Building Bazley's bound for ¹A₁, ³E and ¹E in He₃H⁵⁺ (right-angled pyramid, R = 1.25 bohr)

Two electrons move in the continuum around fixed nuclei: He(1), He(2) and He(3) are each a distance R from H, in three perpendicular directions, where R = 1.25. In atomic units Ĥ = h₁ + h₂ + 1/r₁₂, with h = −∇²/2 − 1/r_H − 2/r_He(1) − 2/r_He(2) − 2/r_He(3). Energies omit the nuclear repulsion, 3·2/1.25 + 3·4/1.7678 ≈ 11.588. The point group is C3v, with H at (0, 0, −0.62), He(1) at (1.02, 0, 0.10), He(2) at (−0.51, 0.88, 0.10) and He(3) at (−0.51, −0.88, 0.10). In each of the sectors ¹A₁ (totally symmetric), ³E (transforming like x) and ¹E, the levels are E₀ ≤ E₁ ≤ …, with each multiplet counted once. Which configurations carry the lower bound on E₀?

Bounds are rounded outwards (lower ones down, upper ones up). Gaps and percentages come from the printed numbers.

The states of h below −2.03 are counted by the eigenvalues above 1 of its Birman–Schwinger kernel. Expanding that in 1540 Sturmians, with a bound on the rest, shows that eigenvalue number 13 is at most 0.962, so there are only 12: 4×a₁ + 4×e. Gaussian orbitals |i⟩ approximate those, and 3×a₁ + 2×e more, marked °, allow for correlation. Bounds on their residuals prove h ≥ Σ eᵢ|i⟩⟨i| − 2.03(1 − P), where P projects on all 19. These are the main ones used below, with their radius about the centre of charge, their mean inverse distance from each kind of centre (which shows where they sit) and their e:

orbital | √⟨r²⟩ | ⟨1/r_H⟩ | ⟨1/r_He(1)⟩ | e
1a₁ | 1.01 | 1.15 | 1.04 | −5.785
1e | 1.24 | 0.81 | 1.14 | −4.716
2a₁ | 1.33 | 1.29 | 0.75 | −3.629
3a₁ | 1.74 | 0.78 | 0.71 | −2.855
2e | 1.7 | 0.65 | 0.70 | −2.719
4a₁ | 2.0 | 0.60 | 0.61 | −2.474
4e | 2.6 | 0.47 | 0.51 | −2.109
6a₁° | 1.9 | 0.80 | 0.86 | −1.567
5e° | 2.0 | 0.69 | 0.81 | −1.267
7a₁° | 2.1 | 0.71 | 0.82 | −1.162

Without repulsion a configuration has its bare energy, the sum of its e. A state with an electron outside P is only known to lie above −5.785 − 2.03 = −7.815, a ceiling on every bound from these orbitals. Bazley's projection restores part of the repulsion: by Cauchy–Schwarz, 1/r₁₂ is at least the operator that is (Q r₁₂ Q)⁻¹ on a set Q of configurations and 0 elsewhere, so that replacement lowers every level. A bound is set either by an eigenvalue of the matrix inside Q or by something left outside. Q starts from the lowest configuration. Each later step adds the lowest one outside if that holds the bound down, and otherwise the one that gains most at that step. The first few give a certificate: with their bare energies D on a diagonal and a rounded matrix M ≥ Q r₁₂ Q, completing squares in D + M⁻¹ − x leaves as many negative ones as there are eigenvalues below x. That is done with the exact M⁻¹ and shown rounded, without terms under 0.0005, and rounding M and x can leave it a little below the table's row for the same configurations. The conclusions use each table's last row, and not these short certificates.

¹A₁ has 7·8/2 (a₁⊗a₁) + 6·7/2 (e⊗e) = 49 configurations. From above, 128 correlated Gaussians give −10.6679, which leaves 0.9021 to recover from bare (1a₁)².

added to Q | its bare energy | bound set by | E₀ ≥ | recovered
(1a₁)² | −5.785 − 5.785 = −11.570 | Q's matrix | −10.806 | 84.7%
(1e)² | −4.716 − 4.716 = −9.432 | Q's matrix | −10.767 | 89.0%
1a₁ 3a₁ | −5.785 − 2.855 = −8.640 | Q's matrix | −10.750 | 90.9%
(2a₁)² | −3.629 − 3.629 = −7.258 | Q's matrix | −10.743 | 91.7%
1a₁ 6a₁° | −5.785 − 1.567 = −7.352 | Q's matrix | −10.738 | 92.2%
1a₁ 7a₁° | −5.785 − 1.162 = −6.947 | Q's matrix | −10.734 | 92.7%
1a₁ 4a₁ | −5.785 − 2.474 = −8.259 | Q's matrix | −10.729 | 93.2%
all 49 |  | Q's matrix | −10.704 | 96.0%

For the first three, with x = −10.751:

rows of M | rows of M⁻¹, to four decimals | diagonal of D + M⁻¹ − x
1.310  −0.368  0.292 | 0.8441  0.2059  −0.1027 | 0.0251
−0.368  1.358  −0.302 | 0.2059  0.8152  0.1037 | 2.1342
0.292  −0.302  1.794 | −0.1027  0.1037  0.5916 | 2.7026

The quadratic form is about 2.703(v₃ − 0.038v₁ + 0.038v₂)² + 2.130(v₂ + 0.099v₁)² + 0.0005v₁². Outside Q nothing is below 1a₁ 2a₁ at −9.414, so E₀ ≥ −10.751, against the table's −10.750.

³E has 7·6 (a₁⊗e) + 6·5/2 (e⊗e) = 57 configurations. From above, 128 correlated Gaussians give −9.8676, which leaves 0.6334 to recover from bare 1a₁ 1e.

added to Q | its bare energy | bound set by | E₀ ≥ | recovered
1a₁ 1e | −5.785 − 4.716 = −10.501 | Q's matrix | −9.925 | 90.9%
1e 3a₁ | −4.716 − 2.855 = −7.571 | Q's matrix | −9.910 | 93.3%
1e 2e | −4.716 − 2.719 = −7.435 | Q's matrix | −9.904 | 94.3%
1e 6a₁° | −4.716 − 1.567 = −6.283 | Q's matrix | −9.900 | 94.9%
1a₁ 4e | −5.785 − 2.109 = −7.894 | Q's matrix | −9.896 | 95.5%
1e 5e° | −4.716 − 1.267 = −5.983 | Q's matrix | −9.893 | 96.0%
1e 2a₁ | −4.716 − 3.629 = −8.345 | Q's matrix | −9.891 | 96.3%
all 57 |  | Q's matrix | −9.885 | 97.3%

For the first three, with x = −9.905:

rows of M | rows of M⁻¹, to four decimals | diagonal of D + M⁻¹ − x
1.735  −0.328  −0.211 | 0.6008  0.0919  0.0582 | 0.0048
−0.328  2.063  0.129 | 0.0919  0.5008  −0.0229 | 2.8348
−0.211  0.129  1.976 | 0.0582  −0.0229  0.5138 | 2.9838

The quadratic form is about 2.984(v₃ + 0.019v₁ − 0.008v₂)² + 2.835(v₂ + 0.033v₁)² + 0.0007v₁². Outside Q nothing is below 1a₁ 2e at −8.504, so E₀ ≥ −9.905, against the table's −9.904.

¹E has 7·6 (a₁⊗e) + 6·7/2 (e⊗e) = 63 configurations. From above, 128 correlated Gaussians give −9.5437, which leaves 0.9573 to recover from bare 1a₁ 1e.

added to Q | its bare energy | bound set by | E₀ ≥ | recovered
1a₁ 1e | −5.785 − 4.716 = −10.501 | Q's matrix | −9.677 | 86.1%
1a₁ 4e | −5.785 − 2.109 = −7.894 | Q's matrix | −9.663 | 87.5%
(1e)² | −4.716 − 4.716 = −9.432 | Q's matrix | −9.649 | 89.0%
1e 2e | −4.716 − 2.719 = −7.435 | Q's matrix | −9.641 | 89.8%
1e 4a₁ | −4.716 − 2.474 = −7.190 | Q's matrix | −9.634 | 90.6%
1e 5e° | −4.716 − 1.267 = −5.983 | Q's matrix | −9.629 | 91.1%
1e 7a₁° | −4.716 − 1.162 = −5.878 | Q's matrix | −9.625 | 91.5%
all 63 |  | Q's matrix | −9.609 | 93.2%

For the first three, with x = −9.65:

rows of M | rows of M⁻¹, to four decimals | diagonal of D + M⁻¹ − x
1.214  −0.259  −0.344 | 0.8960  0.0867  0.1897 | 0.0450
−0.259  2.563  0.052 | 0.0867  0.3988  0.0057 | 2.1548
−0.344  0.052  1.601 | 0.1897  0.0057  0.6652 | 0.8832

The quadratic form is about 2.155(v₂ + 0.040v₁ + 0.003v₃)² + 0.883(v₃ + 0.215v₁)² + 0.0008v₁². Outside Q nothing is below 1a₁ 2e at −8.504, so E₀ ≥ −9.65, against the table's −9.649.

Taking out of the full Q every configuration with an orbital of one symmetry lowers the bounds by:

orbitals | ¹A₁ | ³E | ¹E
a₁ | 0.866 (to bare (1a₁)²) | 0.616 (to bare 1a₁ 1e) | 0.892 (to bare 1a₁ 1e)
e | 0.046 | 0.616 (to bare 1a₁ 1e) | 0.892 (to bare 1a₁ 1e)

The full bounds took 11 s. In the vector that attains each (uncertified), the slack comes from the projected repulsion and from replacing h by e. Those two parts reach from the unrounded bound up to that vector's own true energy, and so need not add up to the gap to the Gaussians' upper bound. That gap is also given relative to the ionization energy (the ion's ground energy, from a separate trial function, less this level's upper bound: −5.784 + 10.667 = 4.883 for ¹A₁, −5.784 + 9.867 = 4.083 for ³E, −5.784 + 9.543 = 3.759 for ¹E).

sector | leading weights | true − projected repulsion | ⟨h₁ + h₂⟩ − bare | gap
¹A₁ | (1a₁)² 0.981, (1e)² 0.012, 1a₁ 3a₁ 0.0031 | 0.8609 − 0.8198 = 0.0411 | 0.0030 | 0.0361 (0.74%)
³E | 1a₁ 1e 0.996, 1e 3a₁ 0.0014, 1e 2e 0.00052 | 0.6233 − 0.6067 = 0.0166 | 0.0029 | 0.0174 (0.43%)
¹E | 1a₁ 1e 0.938, (1e)² 0.055, 1a₁ 4e 0.0020 | 0.8994 − 0.8162 = 0.0832 | 0.0032 | 0.0653 (1.7%)